7 repelling beads joined by 6 springs into a tree

Classical beads a to g move in a plane. Each of the springs ab, bc, bg, cd, de, df has the energy r²/2, and each of the 21 pairs of beads adds 1/r, r being their distance. Springs can cross. Enclose the lowest energy E₀.

Bounds are rounded outwards (lower ones down, upper ones up), the best c down, and energies in other dimensions up. Unless stated otherwise, gaps come from the printed bounds.

For any w > 0, 1/r ≥ m(w) − wr²/2 with m = (3/2)w^(1/3), and equality at w = 1/r³. Giving each pair a weight w leaves Σ m(w) plus a quadratic form in the positions, with the matrix Ω = L − L(w), where L is the springs' graph Laplacian and L(w) that of the weights. So Ω ⪰ 0 proves E₀ ≥ Σ m(w).

Equal weights. The degrees are 1, 3, 2, 3, 1, 1, 1, and det(λ − L) = λ(λ − 1)²(λ² − 4λ + 1)(λ² − 6λ + 7). Its lowest nonzero root, 0.2679, must cover the eigenvalue 7w of L(w), so w = 0.03827 (rounded down) and E₀ ≥ 10.61.

Paths. There are 6, 7, 4, 4 pairs at graph distances D = 1, 2, 3, 4. Try w = c/D³. By Cauchy–Schwarz a pair's r² is at most D times the sum of r² along a shortest path, so it loads each spring there by c/D², shared equally among such paths. The loads, divided by c, are
bc cd: 1 + 3/4 + 4/9 + 4/16 = 2.4444
ab bg de df: 1 + 2/4 + 1/9 + 2/16 = 1.7361
Loads up to 1 keep Ω ⪰ 0, so c ≈ 0.4091. The unrounded c gives m ≈ 1.1135, 0.5568, 0.3712, 0.2784 and E₀ ≥ 13.17. Testing Ω directly allows c = 0.4805, for 13.90.

Free weights. E is convex in the Gram matrix of the beads, so its minimum in 6 dimensions is easy to find, and its unrounded distances give the best w, here rounded down.
pairs | D | r | w | m | r in 2D
ab bg de df | 1 | 1.204 | 0.573 | 1.245880 | 1.20
bc cd | 1 | 1.416 | 0.352 | 1.059105 | 1.42
ac ce cf cg | 2 | 2.370 | 0.075 | 0.632574 | 2.37
ag ef | 2 | 1.860 | 0.155 | 0.805753 | 1.86
bd | 2 | 2.832 | 0.044 | 0.529552 | 2.83
ad be bf dg | 3 | 3.715 | 0.0195 | 0.403741 | 3.72
ae af eg fg | 4 | 4.555 | 0.0105 | 0.328464 | 4.37–4.74
Ω has the diagonal 0.157, 1.419, 0.996, 1.419, 0.157, 0.157, 0.157, and exact elimination finds only the positive pivots 0.157, 0.254, 0.186, 0.101, 0.0009, 0.0004. So E₀ ≥ 14.7019. Weights of 14 digits (<0.01 s) give 14.7094, and with the best of 150 descents in 2D,
14.7094 ≤ E₀ ≤ 14.7118.

Relative to the upper bound, the gap is 28% with equal weights, 10% with paths, 5.5% with the best c and 0.016% with free weights. The relaxed optimum spans 3 dimensions (numerically), with Σx² = 23.0, 1.73, 1.73 along its principal axes. The trial has Σx² = 23.1, 3.44. Of the gap, from unrounded values, 0.1% is the quadratic form Ω, and the tangents lose 99.9%, led by the row of ae (99.3%). The best energies found in 1D (18.0931) and in 3D (14.7095) obey the same bound.